Free energy of the Ising model with couplings of both signs on the honeycomb lattice with two types of bond

The infinite honeycomb lattice has sites A and B in each cell (x,y). With a bare letter meaning cell 0, the bonds of type 1 are the translates of A–B and A–B(−1,0); those of type 2 are the translates of A–B(0,−1). Each site has a spin + or −, and δᵢⱼ is 1 for equal spins and 0 otherwise. The Boltzmann weight has a factor (1/5)^δᵢⱼ for each bond of type 1 and (3/2)^δᵢⱼ for each bond of type 2. Up to a shift of the energy's zero, that is H = −ΣJσᵢσⱼ with βJ₁ = −0.805 and βJ₂ = 0.203. Z sums these weights on a box of N sites with free boundaries. Bound p = lim (ln Z)/N, which is −βf per site.

Bounds are rounded outwards (lower ones down, upper ones up). Gaps and percentages come from the printed numbers, unless stated otherwise.

Label sublattices by y mod 2, and give the states +, − independent probabilities (26/27, 1/27) on A₀ and B₁; (1/27, 26/27) on A₁ and B₀. By Gibbs–Bogoliubov, p is at least any state's entropy plus its mean log weight, here 0.15841 + 0.07133 ln(1/5) + 0.46433 ln(3/2), so p ≥ 0.2318.

Order the sites by y, then x, then letter, and write the weight as a product of one factor W per site, which depends on that site and on a few earlier ones, its shield. Summing over the last site turns its W into a number R(shield), and so on backwards, so each site multiplies Z by between min R and max R. Moving a positive factor from some sites in one W to their translates in another leaves p unchanged, and can make R more even. Each site is numbered 0, and its shield 1, 2, … is the first k of its list, but always includes those before the semicolon, with which it interacts.
A: B(−1,0), B(0,−1); B(1,−1), B(2,−1), B(3,−1), B(−2,0), B(4,−1), B(−3,0), B(5,−1), B(−4,0), B(6,−1)
B: A; B(1,−1), B(2,−1), B(−1,0), B(3,−1), B(−2,0), B(4,−1), B(−3,0), B(5,−1), B(−4,0), B(6,−1)
Shield states are listed up to reversing all spins.

With nothing moved, only the sites that interact with site 0 matter.
A: W = (1/5)^δ₀₁ · (3/2)^δ₀₂, so R(++) = 3/10 + 1 = 13/10, R(+−) = 1/5 + 3/2 = 17/10.
B: W = (1/5)^δ₀₁, and R = 1/5 + 1 = 6/5 always.
Hence 13/10 × 6/5 ≤ e^(2p) ≤ 17/10 × 6/5, and 0.222 ≤ p ≤ 0.357.

At k = 2, move factors from 1,2 of A to 0,2 of B.
A: W = (1/5)^δ₀₁ · (3/2)^δ₀₂ · (13/10)^δ₁₂, so R(++) = 39/100 + 13/10 = 169/100, R(+−) = 1/5 + 3/2 = 17/10.
B: W = (1/5)^δ₀₁ · (10/13)^δ₀₂, so R(++) = 2/13 + 1 = 15/13, R(+−) = 1/5 + 10/13 = 63/65.
Hence 169/100 × 63/65 ≤ e^(2p) ≤ 17/10 × 15/13, and 0.246 ≤ p ≤ 0.337.

At k = 3, move factors from 1,2 of A to 0,2 of B; 1,3 of A to 0,3 of B and 1,2 of B to 0,3 of A.
A: W = (1/5)^δ₀₁ · (3/2)^δ₀₂ · (9/7)^δ₁₂ · (12/11)^δ₁₃ · (7/6)^δ₀₃, so R(+++) = 27/55 + 108/77 = 729/385, R(++−) = 27/70 + 3/2 = 66/35, R(+−+) = 14/55 + 18/11 = 104/55, R(+−−) = 1/5 + 7/4 = 39/20.
B: W = (1/5)^δ₀₁ · (7/9)^δ₀₂ · (11/12)^δ₀₃ · (6/7)^δ₁₂, so R(+++) = 11/90 + 6/7 = 617/630, R(++−) = 2/15 + 11/14 = 193/210, R(+−+) = 11/60 + 7/9 = 173/180, R(+−−) = 1/5 + 77/108 = 493/540.
Hence 66/35 × 493/540 ≤ e^(2p) ≤ 39/20 × 617/630, and 0.271 ≤ p ≤ 0.324.

At k = 4, move factors from 1,2 of A to 0,2 of B; 1,3 of A to 0,3 of B; 2,3 of A to 4,0 of B; 1,2 of B to 0,3 of A; 1,3 of B to 0,4 of A and 1,4 of B to 0,1 of A.
A: W = (1/5)^δ₀₁ · (3/2)^δ₀₂ · (17/13)^δ₁₂ · (10/9)^δ₁₃ · (35/36)^δ₂₃ · (19/16)^δ₀₃ · (16/15)^δ₀₄ · (49/50)^δ₀₁, so R(++++) = 1.939, R(+++−) = 2.000, R(++−+) = 1.963, R(++−−) = 0.3845 + 1.6564 ≈ 2.041, R(+−++) = 1.943, R(+−+−) = 2.036, R(+−−+) = 0.203 + 1.732 = 1.935, R(+−−−) = 2.038.
B: W = (1/5)^δ₀₁ · (13/17)^δ₀₂ · (9/10)^δ₀₃ · (36/35)^δ₀₄ · (16/19)^δ₁₂ · (15/16)^δ₁₃ · (50/49)^δ₁₄, so R(++++) = 0.9196, R(+++−) = 0.1087 + 0.8120 = 0.9207, R(++−+) = 0.9085, R(++−−) = 0.9083, R(+−++) = 0.9087, R(+−+−) = 0.16875 + 0.73739 ≈ 0.9061, R(+−−+) = 0.9122, R(+−−−) = 0.9079.
Hence, rounding outwards, 1.935 × 0.9061 ≤ e^(2p) ≤ 2.041 × 0.9207, and 0.280 ≤ p ≤ 0.316.

Next, arbitrary moved factors are optimized for each side separately, the lower one by a local search. The upper bound is then the Markov entropy decomposition, which replaces the entropy per site by that of a site given its shield. Gaps are relative to Δ = p + 0.0102, the gain over uniformly random states, which is 0.309 at the midpoint of the best bounds.
k | shield states | p ≥ | p ≤ | gap/Δ | time
1 | 3 | 0.222 | 0.357 | 44% | 0.06 s
2 | 4 | 0.247 | 0.337 | 29% | 0.06 s
3 | 8 | 0.276 | 0.317 | 13% | 0.07 s
4 | 16 | 0.284 | 0.312 | 9.1% | 0.07 s
5 | 32 | 0.292 | 0.306 | 4.5% | 0.09 s
7 | 128 | 0.2956 | 0.3021 | 2.1% | 0.1 s
9 | 512 | 0.2973 | 0.3007 | 1.1% | 0.4 s
11 | 2,048 | 0.2981 | 0.2999 | 0.58% | 8 s

Adding B(1,−1) for A and B(2,−1) for B at k = 3 divides the gap by 2.2, while adding B(2,−1) for A and B(−1,0) for B at k = 4 removes 32% of it. The table's lower bounds first beat the product state's at k = 2. The Bethe approximation, 0.2939, lies 1.4% of Δ below the best lower bound. At k = 9, the upper bound is 0.357 with nothing moved, no better with one-site factors, 0.3009 with pairs, no better with triples and 0.3007 with four-site factors, as with all factors. Leaving one site that doesn't interact with site 0 out of a k = 9 shield raises the unrounded upper bound by these shares of Δ: for A, B(1,−1) 4.1%, B(2,−1) 1.9%, B(3,−1) 0.81%, B(−2,0) 0.31%, B(4,−1) 0.31%, B(−3,0) 0.065%, B(5,−1) 0.18%; for B, B(1,−1) 11%, B(2,−1) 3.5%, B(−1,0) 0.53%, B(3,−1) 1.6%, B(−2,0) 0.97%, B(4,−1) 0.68%, B(−3,0) 0.17%, B(5,−1) 0.48%.

The local distribution that attains the k = 11 upper bound has, uncertified, ⟨δᵢⱼ⟩ = 0.151 on type 1 and ⟨δᵢⱼ⟩ = 0.659 on type 2, against 0.071 and 0.929 in the product state. With the weight (3/2)^(δᵢⱼ) changed to w^(δᵢⱼ), w = 5/4 gives p ≤ 0.2431 and w = 9/5 gives p ≤ 0.3633. As p is convex in ln w, with slope (1/2)⟨δᵢⱼ⟩ on type 2, chords to p ≥ 0.2981 prove 0.60 ≤ ⟨δᵢⱼ⟩ ≤ 0.72, averaged over bonds of type 2.